Two-photon Rabi model with a Kerr term: seventh level of a sector

A doublet (σz = ±1, σ₊ = σ₋† = |↑⟩⟨↓|) couples to an untruncated oscillator a. In units of a's quantum,
H = a†a + 0.5σz + 0.25a†²a² + 0.4(a² + a†²)(σ₊ + σ₋).
Enclose the seventh-lowest eigenvalue E among the states that H connects to |0,↓⟩ (no quanta).

Bounds are rounded outwards (lower ones down, upper ones up). Gaps and percentage errors come from the printed numbers.

a²σ₊ annihilates |0,↓⟩, and a†²σ₊ and a†²σ₋ alternately generate |0,↓⟩, |2,↑⟩, |4,↓⟩, |6,↑⟩, |8,↓⟩, …. In this chain d(n) = ⟨n|H|n⟩ and β(n) = ⟨n−1|H|n⟩², counting sites from 0.
|4j,↓⟩: d(2j) = 4j − 0.5 + 0.25(4j)(4j−1) = 4j² + 3j − 0.5, β(2j) = 0.16(4j)(4j−1).
|4j+2,↑⟩: d(2j+1) = (4j+2) + 0.5 + 0.25(4j+2)(4j+1) = 4j² + 7j + 3, β(2j+1) = 0.16(4j+2)(4j+1).
Thus d = −0.5, 3, 6.5, 14, 21.5, 33, 44.5, 60, … and β = 0, 0.32, 1.92, 4.8, 8.96, 14.4, 21.12, 29.12, ….

For any weight q > 0, a link can lower the energy by at most qψ(n)² + (β/q)ψ(n−1)², by a completed square. So H ≥ diag R, with R(n) = d(n) − q(n) − β(n+1)/q(n+1) and q(0) = 0. For the tail, q(2j) = 1.6(4j) and q(2j+1) = 4j+2 give
R(2j) = 4j² + 3j − 0.5 − 1.6(4j) − 0.16(4j+1) = 4j² − 4.04j − 0.66,
R(2j+1) = 4j² + 7j + 3 − (4j+2) − 0.1(4j+3) = 4j² + 2.6j + 0.7.
Beyond site 9, R(n) ≥ R(10) = 79.14 ≥ x = 44.421, so there the pivots of H − x, eliminated inwards by p(n) = d(n) − x − β(n+1)/p(n+1), are at least q(n). From q(10) = 32, rounding down:
p(9): 50.579 − 60.8/32 → 48.679
p(8): 31.079 − 48.96/48.679 → 30.073
p(7): 15.579 − 38.4/30.073 → 14.302
p(6): 0.079 − 29.12/14.302 → −1.958
p(5): −11.421 + 21.12/1.958 → −0.635
p(4): −22.921 + 14.4/0.635 → −0.244
p(3): −30.421 + 8.96/0.244 → 6.3
p(2): −37.921 − 4.8/6.3 → −38.683
p(1): −41.421 + 1.92/38.683 → −41.372
p(0): −44.921 + 0.32/41.372 → −44.914
With six negative pivots, Sylvester's law of inertia allows at most six levels below x, so E ≥ 44.421.

Cutting the chain after site 9 can only raise each level (Ritz). At x = 44.423, rounding up:
p(9): 50.577 → 50.577
p(8): 31.077 − 48.96/50.577 → 30.109
p(7): 15.577 − 38.4/30.109 → 14.302
p(6): 0.077 − 29.12/14.302 → −1.959
p(5): −11.423 + 21.12/1.959 → −0.641
p(4): −22.923 + 14.4/0.641 → −0.458
p(3): −30.423 + 8.96/0.458 → −10.859
p(2): −37.923 + 4.8/10.859 → −37.48
p(1): −41.423 + 1.92/37.48 → −41.371
p(0): −44.923 + 0.32/41.371 → −44.915
Seven are negative, so E < 44.423.

Likewise, with more digits and enough sites to converge, for levels 1 to 8:
level | uncoupled | lower | upper
1 | −0.5 | −0.5967 | −0.5966
2 | 3 | 2.5569 | 2.5570
3 | 6.5 | 6.3884 | 6.3885
4 | 14 | 13.4731 | 13.4732
5 | 21.5 | 21.4112 | 21.4113
6 | 33 | 32.4493 | 32.4494
7 | 44.5 | 44.4220 | 44.4221
8 | 60 | 59.4382 | 59.4383
Levels 1 and 2 stay at least 3.15 apart.

Levels 6 to 8 have the mean spacing D ≈ 13.5. Each row is a separate certificate, whose pivots keep more digits than the worked ones.
last site kept | lower (pivots) | upper (chain cut there) | gap/D | time
6 | 44.38 | 46.18 | 0.13 | 4 ms
7 | 44.39 | 44.55 | 0.012 | 4 ms
8 | 44.413 | 44.427 | 0.0010 | 5 ms
9 | 44.42197 | 44.42215 | 1.3e-5 | 5 ms
10 | 44.4220613 | 44.4220653 | 3.0e-7 | 5 ms
11 | 44.422064345 | 44.422064368 | 1.7e-9 | 4 ms

The uncertified eigenvector's largest weights are 75% on |12,↓⟩, 14% on |10,↑⟩ and 11% on |14,↑⟩, with ⟨a†a⟩ ≈ 11.9 and ⟨σz⟩ ≈ −0.515. Second-order perturbation theory about site 6 gives 44.5 + 21.12/11.5 − 29.12/15.5 ≈ 44.4578, which is too high by 0.26% of D.